He⁺ in a three-quarter ball with a Neumann wall: local-energy bounds

In atomic units, H = −½∇² − 2/r acts in the 3D continuum region r < 0.5, 0 < φ < 3π/2, with ∂ψ/∂r = 0 at r = 0.5 and ψ = 0 on the flat part of the boundary. The wave function is regular at r = 0. Bound E, the second level with the angular factor (sin θ)^(2/3) sin(2φ/3), from both sides. Levels are counted within that sector.

Bounds are rounded outwards (lower ones down, upper ones up). Gaps come from the printed numbers.

The angular factor is an eigenfunction of the angular Laplacian with eigenvalue −10/9. Put r = ½x and write the radial function as r^(2/3) f(x). On 0 < x < 1,
  Hf = [−6x f″ − 20f′ − 12f]/(3x).
The boundary condition is f′(1) = −(2/3)f(1). Any such f with one simple node and a bounded local energy e = Hf/f is the second eigenfunction of H − e, with eigenvalue 0, so E lies between the extremes of e. The node is put at x = 19/26. For e to stay finite, f needs f′(0) = −(3/5)f(0) (the cusp) and f″(19/26) = −(260/57)f′(19/26).

The simplest choice is f = 148943185 − 89365911x − 569260349x² + 749562567x³ − 253011590x⁴ = (19 − 26x)(7839115 + 6023741x − 21718057x² + 9731215x³). Then e = (1614417320 − 1218527996x − 116774580x²)/(23517345 + 18071223x − 65154171x² + 29193645x³), which is least near x = 0.57 and greatest at x = 0, so 48.8 ≤ E ≤ 68.7.

Degree 6 allows:
  f = (19 − 26x)(1805 + 1387x − 4378x² + 499x³ + 1700x⁴ − 572x⁵) = 34295 − 20577x − 119244x² + 123309x³ + 19326x⁴ − 55068x⁵ + 14872x⁶,
  f′ = −20577 − 238488x + 369927x² + 77304x³ − 275340x⁴ + 89232x⁵,
  f″ = −238488 + 739854x + 231912x² − 1101360x³ + 446160x⁴,
  3x·Hf = 6447612x − 10406736x² − 4417260x³ + 11883048x⁴ − 3800784x⁵ − 178464x⁶,
  e = (113116 − 27784x − 115516x² + 50400x³ + 2288x⁴)/(1805 + 1387x − 4378x² + 499x³ + 1700x⁴ − 572x⁵).
Expand both polynomials in x^j(1 − x)^(5 − j):
j | numerator | denominator | ratio
0 | 113116 | 1805 | 62.7
1 | 537796 | 10412 | 51.7
2 | 904508 | 19220 | 47.1
3 | 668308 | 13737 | 48.7
4 | 210984 | 4137 | 51.0
5 | 22504 | 441 | 51.0
The denominators are positive, so f has no other zero and e is a weighted mean of the ratios. Rows 2 and 0, rounded outwards, prove 47.0 ≤ E ≤ 62.7.

Degree 8 does better:
  f = (19 − 26x)(10830 + 8322x − 18687x² − 11370x³ + 11486x⁴ + 10820x⁵ − 11138x⁶ + 2530x⁷) = 205770 − 123462x − 571425x² + 269832x³ + 513854x⁴ − 93056x⁵ − 492942x⁶ + 337658x⁷ − 65780x⁸,
  f′ = −123462 − 1142850x + 809496x² + 2055416x³ − 465280x⁴ − 2957652x⁵ + 2363606x⁶ − 526240x⁷,
  f″ = −1142850 + 1618992x + 6166248x² − 1861120x³ − 14788260x⁴ + 14181636x⁵ − 3683680x⁶,
  3x·Hf = 31195644x − 19046772x² − 81343792x³ + 14306072x⁴ + 148999272x⁵ − 126446632x⁶ + 28574984x⁷ + 789360x⁸,
  e = (1641876 + 1244316x − 2578504x² − 2775528x³ + 4043976x⁴ − 1121224x⁵ − 30360x⁶)/(32490 + 24966x − 56061x² − 34110x³ + 34458x⁴ + 32460x⁵ − 33414x⁶ + 7590x⁷).
Expand both polynomials in x^j(1 − x)^(7 − j):
j | numerator | denominator | ratio
0 | 1641876 | 32490 | 50.535
1 | 12737448 | 252396 | 50.466
2 | 39366788 | 776025 | 50.729
3 | 60462352 | 1197225 | 50.502
4 | 49508804 | 973878 | 50.837
5 | 21716632 | 427344 | 50.818
6 | 4823516 | 95361 | 50.582
7 | 424552 | 8379 | 50.669
Rows 1 and 4 prove 50.466 ≤ E ≤ 50.837. Subdivision sharpens that to 50.524 ≤ E ≤ 50.727, with e least near x = 0.04.

The next level in the sector is Δ ≈ 90.6 higher. Polynomials that share a numerical solution's node, near x = 0.7307, are fitted to flatten e about its energy. Checked exactly, they give:
degree | lower | upper | gap/Δ | seconds
6 | 50.27 | 51.05 | 0.0086 | 0.009
8 | 50.640 | 50.654 | 1.5e-4 | 0.02
10 | 50.64681 | 50.64699 | 2.0e-6 | 0.02
12 | 50.6468995 | 50.6469011 | 1.8e-8 | 0.03

At E ≈ 50.65 the eigenfunction's series begins 1 − 0.6x − 2.78x² + 1.30x³ + 2.68x⁴ − 1.04x⁵, and f/205770 begins 1 − 0.6x − 2.78x² + 1.31x³ + 2.50x⁴ − 0.452x⁵. The printed f of degree 8 has ⟨r⟩ ≈ 0.2692, against 0.2692 for the eigenfunction (both uncertified). Its bounds are 0.0022 Δ apart, while its mean energy is only 1.4e-7 Δ above E (from unrounded values). With the node held at 19/26, the fit of degree 12 gives only 50.636 ≤ E ≤ 50.677, a gap of 4.5e-4 Δ.

Local-energy bounds on the same level with ∂ψ/∂r = −σψ at r = 0.5:
σ | lower | upper
0 | 50.646 | 50.647
2 | 54.884 | 54.885
20 | 78.209 | 78.210
∞ (ψ = 0) | 95.086 | 95.087